Quantum free energy of a sextic double well at T = 1/4

With ħ and Boltzmann's constant 1, H = p²/2 + V on the whole line, and V = (1/4)x⁶ − (1/2)x². Bound F = −T ln Z, where Z = tr e^(−H/T).

Bounds are rounded outwards (lower ones down, upper ones up), and the gaps between them come from the printed numbers, unless stated otherwise.

Take a Gaussian state centred at 0 with variances 3/8 in x and 11/16 in p. By Wick, ⟨x⁶⟩ = 405/512 and ⟨x²⟩ = 3/8, so ⟨H⟩ = 11/32 + 405/2048 − 3/16 = 725/2048. The variances' product is (n + ½)² = 33/128, and that Bose occupation n gives the entropy S = (n + 1)ln(n + 1) − n ln n ≈ 0.0455. Any state has ⟨H⟩ − TS ≥ F (Gibbs–Bogoliubov), so F ≤ 0.3427.

Oscillator states |n⟩ of frequency 7/5 have ⟨H⟩ ≈ 0.22777n³ + 0.34165n² + 0.79840n + 0.34226, whose lowest values are 0.342, 1.710, 5.128, 11.962, 23.580. By Peierls's inequality their Boltzmann factors sum to at most Z, so all those with n ≤ 39 together give F ≤ 0.3413.

From below, V = (163/1024)x² − 3375/8192 + P with P = ((1/4)x² + 15/32)(x² − 15/16)² ≥ 0. Dropping P lowers every level, and leaves a harmonic well with floor −3375/8192 and ω² = 163/512. The floor plus T ln(2 sinh(ω/2T)), about −0.41199 + 0.25448, gives F ≥ −0.1576.

Golden–Thompson, tr e^(A+B) ≤ tr e^A e^B, puts F above its classical value: Z ≤ √(T/2π) ∫e^(−V/T). The first factor is 0.19947, and interval arithmetic puts the integral at most 4.531, so F ≥ 0.0252. Keeping ω²x²/2 with the kinetic energy, for ω = 3/4, Mehler's kernel gives Z ≤ √(ω/(2π sinh(ω/T))) ∫exp((κx² − V)/T) with κ = ω²/2 − Tω tanh(ω/2T) ≈ 0.1115. The first factor is 0.10916, and with κ unrounded the integral is at most 6.033, so F ≥ 0.1044.

Jensen's inequality for paths about their centroid (Feynman–Hibbs) smears V with variance 1/(12T) = 1/3 into (1/4)x⁶ + (5/4)x⁴ + (3/4)x² − 1/36. The same formula then bounds Z from below, with an integral of at least 0.94149, so F ≤ 0.4181. Binding paths to their centroid with frequency ω = 3/2 (Feynman–Kleinert) cuts the variance to v = (T/ω²)(u coth u − 1) ≈ 0.223879, where u = ω/2T, and adds T ln(sinh u/u) − ω²v/2 ≈ 0.04958. The potential is then about 0.25x⁶ + 0.8395x⁴ + 0.06387x² − 0.02028. Unrounded, it gives an integral of at least 1.3448, so F ≤ 0.3290.

Another split, picked for its gap in a larger basis, is V = (19/12)x² − 125/54 + P with P = ((1/4)x² + 5/6)(x² − 5/3)². Now keep P, and let Π project on the harmonic well's lowest states. The levels of ΠHΠ bound F from above. Replacing P by the smaller PΠ(ΠPΠ)⁻¹ΠP (Bazley–Fox) bounds it from below, and changes only finitely many harmonic levels, so the rest sum exactly. Gaps are relative to the estimated mean energy above V's minimum, Δ ≈ 0.566.
states | F ≥ | F ≤ | gap/Δ | time
2 | 0.242 | 0.385 | 25% | <0.01 s
4 | 0.248 | 0.317 | 12% | <0.01 s
6 | 0.2736 | 0.2820 | 1.5% | <0.01 s
8 | 0.2766 | 0.2817 | 0.90% | <0.01 s
12 | 0.27725 | 0.27762 | 0.065% | <0.01 s
16 | 0.277420 | 0.277514 | 0.017% | <0.01 s
24 | 0.2774482 | 0.2774507 | 0.00044% | <0.01 s
32 | 0.2774484 | 0.2774491 | 0.00012% | <0.01 s
With 12 states the first levels lie in [0.2803, 0.2808], [1.374, 1.377], [3.266, 3.276], [5.62, 5.66], [8.36, 8.55]. With the first split, 12 states would leave an unrounded gap of 12% of Δ.

These are the bounds on F over a range of temperatures, with each simple method's parameters chosen anew.
T | harmonic: F ≥ | classical: F ≥ | Mehler: F ≥ | 32 states | Gaussian: F ≤ | Peierls: F ≤ | Hibbs: F ≤ | Kleinert: F ≤
1 | −0.731 | −0.219 | −0.154 | [−0.049, −0.048] | 0.112 | 0.068 | −0.028 | −0.034
1/2 | −0.286 | 0.018 | 0.092 | [0.226, 0.227] | 0.314 | 0.308 | 0.280 | 0.259
1/4 | −0.158 | 0.025 | 0.104 | [0.277, 0.278] | 0.343 | 0.342 | 0.419 | 0.329
1/8 | −0.133 | −0.034 | 0.050 | [0.280, 0.281] | 0.344 | 0.343 | 1.177 | 0.341
1/16 | −0.130 | −0.105 | −0.015 | [0.280, 0.281] | 0.344 | 0.343 | 8.511 | 0.342